Two-sided bounds on the three lowest ¹P° levels of the two-electron ion with Z = 1.25

Two electrons move in continuous space around a fixed nucleus of charge 1.25. In atomic units,
H = p₁²/2 + p₂²/2 − 1.25/r₁ − 1.25/r₂ + 1/r₁₂.
The ¹P° sector has L = 1, odd parity and symmetry in the positions of 1 and 2. Its continuum starts at E∞ = −0.78125, the 1s energy of the one-electron ion. Enclose its lowest levels E₁ ≤ E₂ ≤ E₃, relative to the binding energies Bₖ = E∞ − Eₖ.

Bounds and the final ranges are rounded outwards (lower ends down, upper ends up). Gaps, shortfalls and percentages come from the printed numbers, unless stated otherwise.

Dropping the repulsion. Removing the positive term 1/r₁₂ lowers every level and leaves the hydrogenic energies −0.78125/n₁² − 0.78125/n₂², of which those with both particles above 1s lie in the continuum. So E₁ ≥ −0.97656250 (1s2p), E₂ ≥ −0.86805556 (1s3p), E₃ ≥ −0.83007813 (1s4p) and E₄ ≥ −0.81250000 (1s5p). These products are symmetrized. The radial functions begin 1s ∝ exp(−1.25r), 2p ∝ r exp(−0.625r), 3p ∝ r(1 − (5/24)r) exp(−(5/12)r), 4p ∝ r(1 − 0.3125r + 0.0195r²) exp(−0.3125r) and 5p ∝ r(1 − 0.375r + 0.0375r² − 0.00104r³) exp(−0.25r).

Bazley's projection. Part of the repulsion can be put back: summed over the lowest j of these states, Cauchy–Schwarz gives 1/r₁₂ ≥ Σ |m⟩(D⁻¹)ₘₙ⟨n| with Dₘₙ = ⟨m|r₁₂|n⟩. For 1s2p, 1s3p, 1s4p and 1s5p,
D ≈ [4.09, −1.42, −0.596, −0.360; −1.42, 10.1, −3.00, −1.23; −0.596, −3.00, 18.4, −5.09; −0.360, −1.23, −5.09, 29.2],
D⁻¹ ≈ [0.263, 0.0432, 0.0178, 0.00817; 0.0432, 0.113, 0.0223, 0.00918; 0.0178, 0.0223, 0.0619, 0.0119; 0.00817, 0.00918, 0.0119, 0.0368],
whose diagonal keeps 81%, 80%, 78% and 73% of their mean repulsions 0.325, 0.142, 0.0792 and 0.0505. Adding such a matrix, unrounded, to the j energies and diagonalizing gives the bounds below, for some of the j tried. States left out keep their energies, and are named in brackets where they set a bound.
j | up to | E₁ ≥ | E₂ ≥ | E₃ ≥ | E₄ ≥
1 | 1s2p | −0.86805556 (1s3p) | −0.83007813 (1s4p) | −0.81250000 (1s5p) | −0.80295139 (1s6p)
2 | 1s3p | −0.83007813 (1s4p) | −0.81250000 (1s5p) | −0.80295139 (1s6p) | −0.79719388 (1s7p)
3 | 1s4p | −0.81250000 (1s5p) | −0.80295139 (1s6p) | −0.79719388 (1s7p) | −0.79345704 (1s8p)
4 | 1s5p | −0.80295139 (1s6p) | −0.79719388 (1s7p) | −0.79345704 (1s8p) | −0.79089507 (1s9p)
5 | 1s6p | −0.79719388 (1s7p) | −0.79345704 (1s8p) | −0.79089507 (1s9p) | −0.78942464
13 | 1s14p | −0.78942471 | −0.78482317 | −0.78472223 (1s15p) | −0.78430176 (1s16p)
17 | 1s18p | −0.78942471 | −0.78482317 | −0.78341413 (1s19p) | −0.78324477
18 | 1s19p | −0.78942471 | −0.78482317 | −0.78324477 | −0.78320313 (1s20p)
20 | 1s21p | −0.78942471 | −0.78482317 | −0.78324477 | −0.78286416 (1s22p)
22 | 1s23p | −0.78942471 | −0.78482317 | −0.78324477 | −0.78260634 (1s24p)
23 | 1s24p | −0.78942471 | −0.78482317 | −0.78324477 | −0.78252109
31 | 1s32p | −0.78942471 | −0.78482317 | −0.78324477 | −0.78252109

Temple and Lehmann. Take the bound on E₄, rounded down, as ρ = −0.782522. No level lies between E₃ and ρ, so (H − E₃)(H + 0.782522) ≥ 0. Any ψ with ⟨H⟩ < −0.782522 and variance σ² then gives E₃ ≥ ⟨H⟩ − σ²/(−0.782522 − ⟨H⟩). Temple's bound uses the third Rayleigh–Ritz function, and Lehmann's the function that maximizes the right-hand side, among
ψ = [w₂P(Ω) + w₁P(Ω − 2)] exp(−1.25r₁ − 0.055r₂) + [w₂P(Ω − 2) + w₁P(Ω − 3)] exp(−1.25r₁ − 0.26r₂) + w₂P(Ω − 2) exp(−1.4r₁ − 1.4r₂) + (1 ↔ 2),
where wⱼ = xⱼ + iyⱼ, and each P(n) is any polynomial of degree n in r₁, r₂, r₁₂ (absent for n < 0). For φ = w₂ exp(−1.25r₁ − 0.055r₂), with θᵢ the angle at particle i,
Hφ/φ ≈ −0.78276 − 1.14/r₂ + 1/r₁₂,
[H, r₁₂]φ/φ ≈ −3/r₁₂ + 1.25 cos θ₁ + 0.055 cos θ₂ + w₁/(w₂r₁₂),
so a factor 1 + 0.5r₁₂ cancels φ's pole at r₁₂ = 0. The table gives the Ritz upper bound, that function's variance, the two lower bounds, and the gap from Lehmann to Ritz.
Ω | terms | Ritz | σ² | Temple | Lehmann | gap/B₃ | seconds
1 | 4 | −0.0038 | 0.204 | – | – | – | 0.02
2 | 13 | −0.78315 | 1.16e-5 | −0.802 | −0.78390 | 0.38 | 0.08
3 | 33 | −0.78320 | 5.27e-6 | −0.7910 | −0.78334 | 0.072 | 0.2
4 | 69 | −0.783206 | 7.01e-7 | −0.7843 | −0.783245 | 0.020 | 0.5
5 | 126 | −0.78320658 | 6.19e-8 | −0.783298 | −0.783228 | 0.011 | 1
6 | 209 | −0.78320659 | 3.60e-9 | −0.7832119 | −0.7832089 | 0.0012 | 3
Up to Ω = 1 the Ritz value exceeds −0.782522, so no lower bound is given. Interval arithmetic certifies −0.7832089 ≤ E₃ ≤ −0.78320659, and the upper bound gives the scale B₃ ≈ 0.001957.

A certificate of 10 terms:
ψ = (1 − 0.101r₂ − 0.000578r₁₂ + 0.00307r₂² + 0.000026r₂r₁₂ − 0.0000262r₂³ − 0.000000245r₂²r₁₂) w₂ exp(−1.25r₁ − 0.055r₂) + (−0.895 − 0.153r₂) w₂ exp(−1.25r₁ − 0.26r₂) + (−0.203r₂) w₂ exp(−1.4r₁ − 1.4r₂) + (1 ↔ 2)
has ⟨H⟩ ≈ −0.782900 and σ² ≈ 1.69e-7. Subtracting 1.69e-7/0.000378 gives E₃ ≥ −0.78335, which is 0.073 B₃ short of the upper bound. Refitting without each term in turn, with unrounded coefficients, multiplies the shortfall by 1.5, 1.9, 1.1, 2.8, 1.1, 4.3, 1.1, 1.5, 1.2, 1.0. With so few terms the bound is still weaker than Bazley's −0.78324477.

What mattered for E₃. With the space at Ω = 5 restricted in one way at a time, the unrounded bounds lie this far from the unrounded Ritz value at Ω = 6, in units of B₃:
restriction | terms | Ritz above | Lehmann below
full space | 126 | 6.5e-6 | 0.011
without exp(−1.25r₁ − 0.26r₂) | 96 | 9.5e-4 | 0.020
without exp(−1.4r₁ − 1.4r₂) | 106 | 8.0e-5 | 0.019
no r₁₂ in P | 57 | 0.0040 | 0.025
even powers of r₁₂ in P | 80 | 5.5e-4 | 0.020
P linear in r₁₂ | 93 | 2.6e-5 | 0.017
P quadratic in r₁₂ | 113 | 6.8e-6 | 0.011
only the factor w₂ | 96 | 1.2e-5 | 0.013
exact cusps for each factor and exponential | 86 | 6.0e-4 | 0.019

Level 2. The lower bound on E₃, rounded down, now serves as ρ = −0.78321, with
ψ = [w₂P(Ω) + w₁P(Ω − 2)] exp(−1.25r₁ − 0.074r₂) + w₂P(Ω − 2) exp(−1.4r₁ − 1.4r₂) + (1 ↔ 2). Its first term has Hφ/φ ≈ −0.783988 − 1.102/r₂ + 1/r₁₂.
Ω | terms | Ritz | σ² | Temple | Lehmann | gap/B₂ | seconds
1 | 4 | −0.7846 | 1.97e-5 | −0.799 | −0.7873 | 0.78 | 0.02
2 | 12 | −0.78470 | 3.09e-5 | −0.806 | −0.78527 | 0.16 | 0.06
3 | 28 | −0.784718 | 2.11e-5 | −0.799 | −0.784784 | 0.019 | 0.1
4 | 55 | −0.784724 | 1.175e-5 | −0.7925 | −0.784742 | 0.0052 | 0.3
5 | 96 | −0.7847286 | 5.19e-6 | −0.7882 | −0.7847385 | 0.0028 | 0.8
6 | 154 | −0.7847301 | 1.89e-6 | −0.7860 | −0.7847384 | 0.0024 | 2
7 | 232 | −0.7847305 | 5.88e-7 | −0.78512 | −0.7847381 | 0.0022 | 4
At Ω = 2, by the unrounded values, Lehmann gives up about 4.5e-4 in ⟨H⟩ to cut σ² from 3.09e-5 to 1.06e-6. So −0.7847381 ≤ E₂ ≤ −0.7847305, and the upper bound gives the scale B₂ ≈ 0.003481.

A certificate of 9 terms:
ψ = (r₂ − 0.046r₁₂ − 0.22r₂² + 0.058r₁r₂ − 0.058r₁r₁₂ + 0.0053r₂³ − 0.0017r₁r₂² + 0.0017r₁r₂r₁₂ + 0.000016r₂r₁₂²) w₂ exp(−1.25r₁ − 0.074r₂) + (1 ↔ 2)
has ⟨H⟩ ≈ −0.7837513 and σ² ≈ 5.62e-7. Subtracting 5.62e-7/0.0005413 gives E₂ ≥ −0.784790, which is 0.017 B₂ short of the upper bound. Refitted without each term in turn, the shortfall grows by factors of 1.2, 1.1, 3.1, 1.2, 1.2, 9.6, 1.2, 1.2, 1.3.

Lehmann's bound on E₂ at Ω = 5, with other proved values of ρ, each rounded down, and its shortfall from the upper bound −0.7847305:
level that ρ bounds, and how | ρ | E₂ ≥ | shortfall/B₂
E₃, Bazley, j = 13 | −0.78472223 | −0.7891 | 1.3
E₃, Bazley, j = 31 | −0.78325 | −0.784824 | 0.027
E₃, as above | −0.78321 | −0.7847385 | 0.0023

Level 1. The lower bound on E₂, rounded down, now serves as ρ = −0.78474, with
ψ = [w₂P(Ω) + w₁P(Ω − 2)] exp(−1.25r₁ − 0.32r₂) + w₂P(Ω − 2) exp(−1.4r₁ − 1.4r₂) + (1 ↔ 2). Its first term has Hφ/φ ≈ −0.83245 − 0.61/r₂ + 1/r₁₂.
Ω | terms | Ritz | σ² | Temple | Lehmann | gap/B₁ | seconds
0 | 1 | −0.7681 | 0.00570 | – | – | – | 0.01
1 | 4 | −0.7842 | 3.94e-4 | – | – | – | 0.01
2 | 12 | −0.78759 | 2.56e-4 | −0.878 | −0.809 | 2.7 | 0.04
3 | 28 | −0.78864 | 9.52e-5 | −0.814 | −0.7908 | 0.28 | 0.1
4 | 55 | −0.78896 | 4.18e-5 | −0.7989 | −0.78929 | 0.042 | 0.3
5 | 96 | −0.789059 | 1.486e-5 | −0.7925 | −0.789126 | 0.0085 | 0.8
6 | 154 | −0.789086 | 4.76e-6 | −0.7902 | −0.789101 | 0.0019 | 2
7 | 232 | −0.7890929 | 1.34e-6 | −0.78941 | −0.7890962 | 4.2e-4 | 5
Up to Ω = 1 the Ritz value exceeds −0.78474, so no lower bound is given. At Ω = 2, by the unrounded values, Lehmann gives up about 3.6e-4 in ⟨H⟩ to cut σ² from 2.56e-4 to 5.24e-5. So −0.7890962 ≤ E₁ ≤ −0.7890929, and the upper bound gives the scale B₁ ≈ 0.007843.

A certificate of 8 terms:
ψ = (r₂ + 0.21r₁₂ − 0.11r₂² − 0.078r₁r₂ + 0.078r₁r₁₂ − 0.0065r₁₂² + 0.014r₂³) w₂ exp(−1.25r₁ − 0.32r₂) + (1.8) w₂ exp(−1.4r₁ − 1.4r₂) + (1 ↔ 2)
has ⟨H⟩ ≈ −0.78839 and σ² ≈ 2.36e-5. Subtracting 2.36e-5/0.00365 gives E₁ ≥ −0.7949, which is 0.74 B₁ short of the upper bound. Refitted without each term in turn, the shortfall grows by factors of 4.3, 1.6, 1.7, 1.9, 1.9, 1.2, 7.7, 1.3. With so few terms the bound is still weaker than Bazley's −0.78942471.

Uncertified moments of three trial functions for E₁, where a cusp is the mean logarithmic slope of ψ at contact:
function | Ritz, Ω = 2 | Lehmann, Ω = 2 | Ritz, Ω = 7
⟨r₁⟩ = ⟨r₂⟩ | 7.786 | 7.371 | 10.52
⟨r₁₂⟩ | 14.44 | 13.61 | 19.89
⟨1/r₁₂⟩ | 0.08052 | 0.08495 | 0.06278
cusp in r₁ (Kato's value: −1.25) | −1.249 | −1.250 | −1.250

Bazley's slack. At j = 31, with an eigenvector of about 0.667 1s3p − 0.638 1s4p + 0.28 1s5p − 0.26 1s2p + …, the bound E₁ ≥ −0.78942471 falls short of the best upper bound by 0.042 B₁. By the unrounded bounds, adding the single state 2s2p recovers 3.1% of the shortfall, 2s3p 1.8%, 2p3s 8.7%, 2p3d 30%, 3s3p 0.82% and 3p3d 3.6%. These gains needn't add, and these states together recover 47%.

What follows. Far out, the outer electron feels −0.25/r, so B = 0.03125/ν² defines an effective quantum number ν. One unit of energy is about 27.211 eV, and the approximate values come from the lower ends. The last 3 columns show how far each lower bound falls short of the best upper one, divided by that level's scale.
k | Bₖ | ≈ Bₖ in eV | ν | no repulsion | Bazley | Lehmann
1 | 0.0078429 to 0.0078462 | 0.213 | 1.9957 to 1.9962 | 24 | 0.042 | 4.2e-4
2 | 0.0034805 to 0.0034881 | 0.0947 | 2.993 to 2.997 | 24 | 0.027 | 0.0022
3 | 0.00195659 to 0.00195890 | 0.0532 | 3.994 to 3.997 | 24 | 0.020 | 0.0012